Quantum Max Cut on a graph with 7 vertices and 12 edges

On 7 qubits, hᵢⱼ = (1 − SWAPᵢⱼ)/2 projects on a singlet. Bound the top eigenvalue λ of Σ hᵢⱼ over the 12 edges 1–2, 1–3, 2–3, 3–4, 3–5, 3–6, 4–5, 4–6, 4–7, 5–6, 5–7, 6–7.

Bounds are rounded outwards (lower ones down, upper ones up). Percentages come from the printed bounds, and the share of λ that the matching achieves is rounded down.

Any state's score bounds λ from below. A maximum cut, {1,3,6,7} | {2,4,5}, misses 1–3, 3–6, 4–5, 6–7, and scores 8/2 as a product state. Singlets on the matching 1–3, 4–7, 5–6 leave 1/4 on the other edges, and score 3 + 9/4 = 5.25.

From above, a star of d edges has Σh ≤ (d+1)/2, so the positive parts of 2⟨h⟩ − 1 form a fractional matching. Its dual, yᵢ + yⱼ ≥ 1 with y = 1/2 on every vertex, gives λ ≤ (12 + 3.5)/2 = 7.75.

Squares of Hermitian operators are nonnegative, and expand by h² = h and {hᵢⱼ, hᵢₖ} = (hᵢⱼ + hᵢₖ − hⱼₖ)/2. Images are under the 12 symmetries generated by (5 6), (4 5) and (1 2).
  (7 − 4(h₃₄ + h₃₅ + h₃₆))² = 49 − 24(h₃₄ + h₃₅ + h₃₆) − 8(h₄₅ + h₄₆ + h₅₆), weight 3
  (7 − 4(h₃₄ + h₄₅ + h₄₆ + h₄₇))² = 49 − 16(h₃₄ + h₄₅ + h₄₆ + h₄₇) − 8(h₃₅ + h₃₆ + h₃₇ + h₅₆ + h₅₇ + h₆₇), weight 3, 3 images
  (7 − 4(h₄₇ + h₅₇ + h₆₇))² = 49 − 24(h₄₇ + h₅₇ + h₆₇) − 8(h₄₅ + h₄₆ + h₅₆), weight 3
  (3 − 2(h₁₂ + h₁₃ + h₂₃))² = 9 − 6(h₁₂ + h₁₃ + h₂₃), weight 28
The weighted sum is ≥ 0, with constant 3×49 + 3×3×49 + 3×49 + 28×9 = 987. Dropping non-edges, each coefficient of −h should reach 168:
  1–2: 28×6 = 168
  1–3, 2–3: 28×6 = 168
  3–4, 3–5, 3–6: 3×24 + 3×16 + 2×3×8 = 168
  4–5, 4–6, 5–6: 3×3×8 + 2×3×16 = 168
  4–7, 5–7, 6–7: 3×16 + 2×3×8 + 3×24 = 168
So λ ≤ 987/168 = 5.875.

Diagonalization certifies 5.49999 ≤ λ ≤ 5.50001. Measured from the lower end, the stars are 41% off and these squares 6.8%. At level k of a hierarchy, a semidefinite program finds the best sum of squares of degree-k polynomials in Paulis or swaps:
  Pauli level 1 (8 moments): λ ≤ 6.7501, 23% off
  swap level 1 (28 moments): λ ≤ 5.6966, 3.6% off
  Pauli level 2 (28 moments): λ ≤ 5.6884, 3.4% off
  swap level 2 (44 moments, 0.2 s): λ ≤ 5.50001, <0.001% off

Uncertified ⟨h⟩ at swap level 1 (in brackets, one of several top eigenstates, symmetrized), for one edge of each symmetry class: 0.82 (1.00) on 1–2, 0.34 (0.25) on 1–3, 0.52 (0.42) on 3–4, 0.36 (0.50) on 4–5, 0.52 (0.42) on 4–7. The relaxation puts 7.757 on the 21 pairs within {1…7}, where a total spin ≥ 1/2 allows (7 − 1)(7 + 3)/8 = 7.5. That constraint alone gives 5.6754, closing 11% of the gap. Summed before rounding, the relaxation puts 4.197 on 3–4, 3–5, 3–6, 4–5, 4–6, 4–7, 5–6, 5–7, 6–7, whose top eigenvalue is ≈ 4.000. That constraint alone gives 5.50001, closing over 99% of the gap.

Total spin 7/2 scores 0. For each lower total spin S, the top eigenvalue, and its bound from swap level 1 with ⟨hS²⟩ = S(S+1)⟨h⟩ imposed:
  S = 5/2, irrep [6,1], dimension 7 − 1 = 6: x/2 ≈ 3.137, where x³ − 11x² + 33x − 21 = 0; bound 3.137
  S = 3/2, irrep [5,2], dimension 21 − 7 = 14: x/2 ≈ 4.957, where x³ − 16x² + 68x − 76 = 0; bound 4.963
  S = 1/2, irrep [4,3], dimension 35 − 21 = 14: 5.5; bound 5.620
Only S = 1/2 has a bound reaching λ.

By the printed squares alone, the matching achieves 5.25/5.875 ≥ 89.3% of λ.